Magnetization steps of spins 1 on an offset stack of two triangles

All 6 sites have spin s = 1. H = Σ J Sᵢ·Sⱼ over 9 bonds:
J = 1 on 1–2, 1–3, 2–3, 2–4, 3–4, 3–5, 4–5, 4–6, 5–6
Bound the lowest energy E(S) of each total spin. With M the total Sᶻ, which M are provably the ground state's in H − hM?

Bounds on E(S) are rounded outwards (lower ones down, upper ones up), and the largest ε is rounded up. Gaps, steps and percentages come from the printed numbers.

The polarized state has E(6) = 9×1 = 9. A magnon Σ uᵢS⁻ᵢ lowers this by ε if εuᵢ = Σⱼ J sⱼ(uᵢ − uⱼ). Here Σⱼ J sⱼ is 2 on {1,6}, 3 on {2,5} and 4 on {3,4}, which leads to ε(ε − 3)(ε − 5)(ε³ − 10ε² + 29ε − 22) = 0. The largest ε is the top root of ε³ − 10ε² + 29ε − 22, just under 5.343. With each spin split into 2s spins 1/2, magnons are bosons whose hard cores and SᶻSᶻ repulsion (J > 0) only raise the energy, so E(6 − k) ≥ 9 − 5.343k, and ε is the saturation field.

For S = 4, split H − 4M into solvable pieces, whose minima add up to a lower bound. S(A) sums the spins on the sites A, and a ⊗ b → c gives the sizes of two spins and of their sum. M′ is a piece's own M:
  0.5 S₁·S₂ − M′ is least at 1 ⊗ 1 → 1: 0.5×(−1) − 1×1 = −1.5; likewise S₅·S₆
  0.5 S₃·S(1,5) − M′ is least at 1 ⊗ 2 → 1: 0.5×(−3) − 1×1 = −2.5; likewise S₄·S(2,6)
  0.25 S(1,2,3)² − M′ is least at spin 1: 0.25×2 − 1×1 = −0.5; likewise S(4,5,6)²
  0.25 S(2,3,4)² − M′ is least at spin 1: 0.25×2 − 1×1 = −0.5; likewise S(3,4,5)²
Bonds in several pieces get their full J: 2×0.5 = 1 on 1–2, 1–3, 2–3, 2–4, 3–4 (and bonds equivalent by symmetry). The pieces' fields total 3×1 = 3 on 1, 6; 4×1 = 4 on 2, 3, 4, 5. The field missing on single spins costs at most 2×1×1 = 2. Subtract the squares' s(s+1) terms, 6. The sum is −2×1.5 − 2×2.5 − 2×0.5 − 2×0.5 − 2 − 6 = −18, so at M = S, E(S) ≥ −18 + 4S.

A moment bound minimizes ⟨H⟩ requiring only ⟨O†O⟩ ≥ 0 for spin polynomials O of a given degree (at degree 3, scalars and vectors on connected sites), and that S² acts as S(S+1) in the moments used. From degree 2 it also uses two facts about a sector's lowest state: ⟨[H, Sᵢ·Sⱼ×Sₖ]⟩ = 0, and ⟨[O, [H, O]]⟩ ≥ 0 for O = Σ c Sᵢ·Sⱼ. At S = 4 the sizes are 9 (<0.1 s), 75 (<0.1 s) and 259 (0.2 s) moments. Certified bounds on E(S), with the pieces retuned for each S:
S | multiplets | magnons ≥ | pieces ≥ | degree 1 ≥ | degree 2 ≥ | degree 3 ≥ | trial ≤
5 | 5 | 3.657 | 3.000 | 0.046 | 3.628 | 3.657 | 3.658
4 | 15 | −1.686 | −2.000 | −3.811 | −0.697 | −0.625 | −0.624
3 | 29 | −7.029 | −5.750 | −6.655 | −3.918 | −3.823 | −3.819
2 | 40 | −12.372 | −9.000 | −8.617 | −6.097 | −5.974 | −5.963
1 | 36 | −17.715 | −9.667 | −9.812 | −7.412 | −7.298 | −7.286
0 | 15 | −23.058 | −10.334 | −10.188 | −8.024 | −7.990 | −7.989

Relative to the spectrum's width, about 9 + 7.989 = 16.989, the worst gaps to the trial energies are 89% for magnons (at S = 0), 18% for pieces (at S = 2), 21% for degree 1 (at S = 5), 0.79% for degree 2 (at S = 2) and 0.071% for degree 3 (at S = 1).

M = S is lowest wherever its trial energy − hS is below the lower bound − hS′ of every other spin S′. That proves these steps below saturation:
  M = 0 between h = 0 and −7.298 + 7.989 = 0.691
  M = 1 between h = −7.286 + 7.99 = 0.704 and −5.974 + 7.286 = 1.312
  M = 2 between h = −5.963 + 7.298 = 1.335 and −3.823 + 5.963 = 2.14
  M = 3 between h = −3.819 + 5.974 = 2.155 and −0.625 + 3.819 = 3.194
  M = 4 between h = −0.624 + 3.823 = 3.199 and 3.657 + 0.624 = 4.281
  M = 5 between h = 3.658 + 0.625 = 4.283 and 9 − 3.658 = 5.342
The widest of these, at 2/3 of the full M, spans 20% of the saturation field.